Gap of a frustration-free condensate with 4 modes

N bosons with annihilators a, b, c, d have the Hamiltonian H/N, where H = B₁†B₁ + 2B₂†B₂ + 2B₃†B₃ + B₄†B₄ + 2B₅†B₅ + B₆†B₆ and
B₁ = a² − b²
B₂ = ab − b²
B₃ = ac − bc
B₄ = ad − bd
B₅ = ad − c²
B₆ = bd − c²
Bound the least nonzero level Δ as N → ∞.

All bounds are rounded outwards (lower ones down, upper ones up). The percentage width comes from the printed bounds.

H is a sum of positive terms hᵢⱼ, one for each pair of particles. On monomials in the creation operators it acts by differentiation, and is an integer matrix. It conserves n(c) + 2n(d). Two particles: H = [[2,0,−2], [0,2,−4], [−2,−2,6]] on a²,ab,b²; H = [[2,−2], [−2,2]] on ac,bc; H = [[3,−1,−4], [−1,2,−2], [−2,−1,6]] on ad,bd,c²; and H = 0 on any other pair. So a pair term has norm 8.

Upper bounds. A condensate φ on which every B vanishes has zero energy. Move one boson to an eigenvector of the weighted sum of ∇B∇Bᵀ/|φ|². That state is an eigenstate of H/N up to an error of order 1/√N, so each nonzero eigenvalue x is at least Δ. A search for condensates with low x gave these examples. By amplitudes a:b:c:d,
0:0:0:1 has [[3,−1,0,0], [−1,2,0,0], [0,0,0,0], [0,0,0,0]], x²(x² − 5x + 5) = 0, so Δ ≤ (5 − √5)/2 ≤ 1.38197.
1:1:0:0 has [[6,−6,0,0], [−6,6,0,0], [0,0,0,0], [0,0,0,3]]/2, x²(2x − 3)(x − 6) = 0, so Δ ≤ 3/2.
1:1:6:36 has [[3966,−1374,−864,72], [−1374,2670,−432,36], [−864,−432,432,−36], [72,36,−36,3]]/1334, x²(889778x² − 4716357x + 5324202) = 0, so Δ ≤ 1.631.
1:1:1:1 has [[11,−9,−4,2], [−9,10,−2,1], [−4,−2,12,−6], [2,1,−6,3]]/4, x²(16x² − 144x + 319) = 0, so Δ ≤ (18 − √5)/4 ≤ 3.941.
1:1:2:4 has [[62,−30,−32,8], [−30,46,−16,4], [−32,−16,48,−12], [8,4,−12,3]]/22, x²(242x² − 1749x + 3050) = 0, so Δ ≤ (159 − √881)/44 ≤ 2.940.

Lower bounds. H² sums products of pair terms that coincide (≥ 0), share one particle (T) or are disjoint (R ≥ 0). If T + tR ≥ κH for n particles and some fixed t, averaging over the n-subsets of N particles gives T + tR(n − 3)/(N − 3) ≥ κH(N − 2)/(n − 2). For large N the left side is at most H², so Δ ≥ κ/(n − 2). For n = 3, κ is the least generalized eigenvalue away from the zero mode. On the classes of connected states on which H acts:
a³,a²b,ab²,b³: H = [[6,0,−2,0], [0,6,−4,−6], [−6,−4,10,−12], [0,−2,−4,18]], T = [[24,0,−16,24], [0,32,−16,−48], [−48,−16,104,−216], [24,−16,−72,240]], κ³ − 23κ² + 142κ − 256 = 0, κ = 3.389
a²c,abc,b²c: H = [[6,−2,−2], [−4,6,−8], [−2,−4,10]], T = [[24,−12,0], [−24,48,−72], [0,−36,72]], 7κ² − 84κ + 216 = 0, κ = (42 − 6√7)/7
a²d,abd,ac²,b²d,bc²: H = [[8,−1,−4,−2,0], [−2,7,−2,−6,−4], [−4,−1,10,0,−4], [−2,−3,0,10,−2], [0,−2,−4,−2,10]], T = [[42,−8,−36,−14,24], [−16,42,2,−56,−14], [−36,1,72,22,−60], [−14,−28,22,64,−16], [24,−7,−60,−16,66]], 275κ⁴ − 6025κ³ + 43534κ² − 116166κ + 88839 = 0, κ = 1.267
acd,bcd,c³: H = [[5,−3,−12], [−3,4,−6], [−2,−1,18]], T = [[32,−6,−156], [−6,16,−60], [−26,−10,216]], 11κ² − 172κ + 476 = 0, κ = (86 − 12√15)/11
ad²,bd²,c²d: H = [[6,−2,−4], [−2,4,−2], [−4,−2,6]], T = [[20,−10,−10], [−10,10,0], [−10,0,10]], κ² − 5κ + 5 = 0, κ = (5 − √5)/2
So Δ ≥ 1.26.
For n = 4, t = 1, κ is the least generalized eigenvalue away from the zero mode. On the worst classes of connected states on which H acts:
a³d,a²bd,a²c²,ab²d,abc²,b³d,b²c²: H = [[15,−1,−4,−2,0,0,0], [−3,14,−2,−6,−4,−6,0], [−6,−1,16,0,−4,0,−2], [−6,−6,0,17,−2,−15,−4], [0,−4,−8,−2,16,0,−12], [0,−2,0,−5,0,24,−2], [0,0,−2,−2,−6,−3,20]], T + R = [[186,−20,−88,−42,24,36,16], [−60,190,−4,−116,−66,−90,88], [−132,−2,232,30,−100,12,−8], [−126,−116,60,320,−6,−468,−60], [72,−66,−200,−6,290,90,−344], [36,−30,8,−156,30,504,−56], [24,44,−8,−30,−172,−84,364]], κ = 2.765
a²cd,abcd,ac³,b²cd,bc³: H = [[12,−3,−12,−2,0], [−6,11,−6,−10,−12], [−4,−1,24,0,−6], [−2,−5,0,14,−6], [0,−2,−6,−2,24]], T + R = [[154,−42,−312,−6,120], [−84,166,−30,−164,−222], [−104,−5,504,30,−252], [−6,−82,90,184,−132], [40,−37,−252,−44,486]], κ = 7.551
a²d²,abd²,ac²d,b²d²,bc²d,c⁴: H = [[14,−2,−4,−2,0,0], [−4,12,−2,−8,−4,0], [−8,−2,13,0,−5,−24], [−2,−4,0,14,−2,0], [0,−4,−5,−4,12,−12], [0,0,−2,0,−1,36]], T + R = [[160,−38,−70,−24,32,96], [−76,142,−2,−148,−36,96], [−140,−2,198,52,−76,−912], [−24,−74,26,164,−24,24], [64,−36,−76,−48,136,−384], [16,8,−76,4,−32,1080]], κ = 3.769
acd²,bcd²,c³d: H = [[8,−4,−12], [−4,6,−6], [−4,−2,18]], T + R = [[84,−22,−186], [−22,42,−60], [−62,−20,246]], 8κ² − 166κ + 761 = 0, κ = (83 − 3√89)/8
ad³,bd³,c²d²: H = [[9,−3,−4], [−3,6,−2], [−6,−3,6]], T + R = [[60,−30,−20], [−30,30,0], [−30,0,20]], κ² − 10κ + 20 = 0, κ = 5 − √5
So Δ ≥ 1.38196.

Lower bounds on Δ as n grows. Knabe's version uses only the n-particle gap ε and the pair term's norm, and the other columns are κ/(n − 2):
n | largest matrix | gap ε of H ≥ | Knabe (ε − 8)/(n − 2) | t = 0 | t = 1 | t = 100 | seconds
3 | 5 | 5.753 | none | 1.26 | 1.26 | 1.26 | 0.04
4 | 7 | 8.208 | 0.104 | 1.362 | 1.38196 | 1.38196 | 0.06
5 | 9 | 10 | 2/3 | 1.38196 | 1.38196 | 1.38196 | 0.08
7 | 15 | 13.1 | 1.02 | 1.38196 | 1.38196 | 1.38196 | 0.1
10 | 26 | 17.42 | 1.1775 | 1.38196 | 1.38196 | 1.38196 | 0.2
15 | 51 | 24.43 | 1.26 | 1.38196 | 1.38196 | 1.38196 | 0.4
25 | 126 | 38.32 | 1.31 | 1.38196 | 1.38196 | 1.38196 | 2

So 1.38196 ≤ Δ ≤ 1.38197, a width of under 0.001% of the upper bound. A worst state (uncertified) at n = 25, t = 100 has mean composition 1:3:1:95%, against 0:0:0:100% for the best condensate above.